Bounds on BH₃⁶⁺ (line, R = 0.8 bohr) carried over from other molecules

Two electrons move in the continuum around fixed nuclei: B, H(1), H(2) and H(3) lie on a line in that order, with spacing R, where R = 0.8. In atomic units Ĥ = h₁ + h₂ + 1/r₁₂, with h = −∇²/2 − 5/r_B − 1/r_H(1) − 1/r_H(2) − 1/r_H(3). Energies omit the nuclear repulsion, 2·1/0.8 + 5/0.8 + 1/1.6 + 5/1.6 + 5/2.4 ≈ 14.583. The point group is C∞v, of whose rotations about the z axis only multiples of 45° are used to sort the states. How well do certified results for other charges and sizes bound the energy E of its lowest singlet and triplet, with no new integral?

Bounds are rounded outwards (lower ones down, upper ones up), with L/κ and its weighted sum rounded down and the cost of missing charge up. Percentages come from the printed numbers.

Let another molecule have the certified lower bound L, and fit on some of these centres when enlarged κ times. Scaling gives κT − ΣZ/r + 1/r₁₂ ≥ L/κ with its charges Z, where T is the kinetic energy. From a library of solved molecules of comparable charge and size, a linear program picks some, with weights w that use no more repulsion than Ĥ has (Σw ≤ 1), and leave a share t = 1 − Σwκ ≥ 0 of T. If charges totalling z are missing once w is rounded down, they and tT are bounded like a hydrogenic atom, which costs z²/t for singlets and 5z²/(8t) for triplets. Then E is at least Σ wL/κ less that cost. Each row names a molecule, its charges and the centres that it is put on, and κ is the first two centres' distance here over that in the molecule (rounded up if irrational). The linear program is run with molecules of up to two, three and then four centres, and a run is left out if it closes under a tenth of the remaining gap to the direct upper bound below.

singlets of diatomics | L | κ | Z at B | Z at H(1) | Z at H(2) | Z at H(3) | L/κ | w
BeHe⁴⁺ (4, 2) on B, H(3) | −14.991 | 2.4/3 = 0.8 | 4 | 0 | 0 | 2 | −18.739 | 2/7
BeLi⁵⁺ (4, 3) on B, H(2) | −16.677 | 1.6/2 = 0.8 | 4 | 0 | 3 | 0 | −20.847 | 3/14
BLi⁶⁺ (5, 3) on B, H(1) | −29.883 | 0.8/0.8 = 1 | 5 | 3 | 0 | 0 | −29.883 | 1/7
BLi⁶⁺ (5, 3) on B, H(3) | −24.434 | 2.4/2.5 = 0.96 | 5 | 0 | 0 | 3 | −25.453 | 1/7
CB⁹⁺ (6, 5) on B, H(2) | −40.480 | 1.6/1.25 = 1.28 | 6 | 0 | 5 | 0 | −31.625 | 1/14
OBe¹⁰⁺ (8, 4) on B, H(1) | −75.630 | 0.8/0.5 = 1.6 | 8 | 4 | 0 | 0 | −47.269 | 1/7
weighted sum |  | 1 | 5 | 1 | 1 | 1 | −26.7380 | 1

No charge is missing, so E ≥ −26.7380.

singlets of up to three centres | L | κ | Z at B | Z at H(1) | Z at H(2) | Z at H(3) | L/κ | w
BLiH⁷⁺ (5, 1, 3) on B, H(1), H(3) | −27.073 | 0.8/0.8 = 1 | 5 | 1 | 0 | 3 | −27.073 | 1/3
BLiH⁷⁺ (5, 1, 3) on B, H(1), H(2) | −28.365 | 0.8/0.8 = 1 | 5 | 1 | 3 | 0 | −28.365 | 1/3
BH⁴⁺ (5, 1) on B, H(1) | −24.552 | 0.8/0.8 = 1 | 5 | 1 | 0 | 0 | −24.552 | 1/3
weighted sum |  | 1 | 5 | 1 | 1 | 1 | −26.6634 | 1

No charge is missing, so E ≥ −26.6634. From above, the library's best singlet trial function for this shape, that of LiH₃⁴⁺ (3, 1, 1, 1) on B, H(1), H(2), H(3), with κ = 8/15, has T ≤ 7.160, 1/r₁₂ ≤ 1.538 and Σ1/r ≥ 5.302 at B, 1.419 at H(1), 0.687 at H(2) and 0.452 at H(3), so E ≤ 7.160/(8/15)² + (1.538 − 5·5.302 − 1.419 − 0.687 − 0.452)/(8/15) ≤ −26.446.

triplets of diatomics | L | κ | Z at B | Z at H(1) | Z at H(2) | Z at H(3) | L/κ | w
LiHe³⁺ (3, 2) on B, H(1) | −9.062 | 0.8/1.5 = 8/15 | 3 | 2 | 0 | 0 | −16.992 | 0.045
BeHe⁴⁺ (4, 2) on B, H(3) | −11.689 | 2.4/3 = 0.8 | 4 | 0 | 0 | 2 | −14.612 | 0.204
BeLi⁵⁺ (4, 3) on B, H(1) | −19.152 | 0.8/0.8 = 1 | 4 | 3 | 0 | 0 | −19.152 | 0.204
BLi⁶⁺ (5, 3) on B, H(1) | −25.071 | 0.8/0.8 = 1 | 5 | 3 | 0 | 0 | −25.071 | 0.098
BLi⁶⁺ (5, 3) on B, H(3) | −19.815 | 2.4/2.5 = 0.96 | 5 | 0 | 0 | 3 | −20.641 | 0.196
NBe⁹⁺ (7, 4) on B, H(2) | −40.643 | 1.6/1.25 = 1.28 | 7 | 0 | 4 | 0 | −31.753 | 0.25
weighted sum |  | 0.99736 | 4.987 | 0.996 | 1 | 0.996 | −22.0934 | 0.997

With z = 0.013 + 0.004 + 0.004 and t = 0.00264, E ≥ −22.0934 − 0.1045 = −22.1979.

triplets of up to three centres | L | κ | Z at B | Z at H(1) | Z at H(2) | Z at H(3) | L/κ | w
BeHeH⁵⁺ (4, 1, 2) on B, H(1), H(3) | −13.344 | 0.8/1 = 0.8 | 4 | 1 | 0 | 2 | −16.680 | 0.5
BHe₂⁷⁺ (5, 2, 2) on B, H(1), H(2) | −24.680 | 0.8/0.8 = 1 | 5 | 2 | 2 | 0 | −24.680 | 0.163
CH₂⁶⁺ (6, 1, 1) on B, H(1), H(2) | −27.125 | 0.8/0.6 = 4/3 | 6 | 1 | 1 | 0 | −20.344 | 0.163
CHeH⁷⁺ (6, 1, 2) on B, H(1), H(2) | −27.836 | 0.8/0.8 = 1 | 6 | 1 | 2 | 0 | −27.836 | 0.01
NLi⁸⁺ (7, 3) on B, H(2) | −36.547 | 1.6/1.25 = 1.28 | 7 | 0 | 3 | 0 | −28.553 | 0.163
weighted sum |  | 74923/75000 | 4.994 | 0.999 | 0.998 | 1 | −20.6115 | 0.999

With z = 0.006 + 0.001 + 0.002 and t = 77/75000, E ≥ −20.6115 − 0.0494 = −20.6609. From above, the library's best triplet trial function for this shape, that of LiH₃⁴⁺ (3, 1, 1, 1) on B, H(1), H(2), H(3), with κ = 8/15, has T ≤ 5.529, 1/r₁₂ ≤ 0.490 and Σ1/r ≥ 3.520 at B, 1.804 at H(1), 1.294 at H(2) and 0.689 at H(3), so E ≤ 5.529/(8/15)² + (0.490 − 5·3.520 − 1.804 − 1.294 − 0.689)/(8/15) ≤ −19.743.

Solving this system directly shows the losses. In brackets is each bound's distance from the direct upper bound, relative to the ionization energy (the ion's ground energy, from a separate trial function, less this level's upper bound: −14.809 + 26.658 = 11.849 for ¹Σ⁺, −14.809 + 20.293 = 5.484 for ³Σ⁺):

spin | direct enclosure | direct, without electron repulsion | carried lower bounds | carried upper bound
singlet | [−26.6585750, −26.6585425] | −29.624 (25%) | −26.7380 (0.67%), −26.6634 (0.041%) | −26.446 (1.8%)
triplet | [−20.293752, −20.293455] | −21.315 (19%) | −22.1979 (35%), −20.6609 (6.7%) | −19.743 (10%)

The carried bounds alone put the triplet at least 5.7851 above the singlet.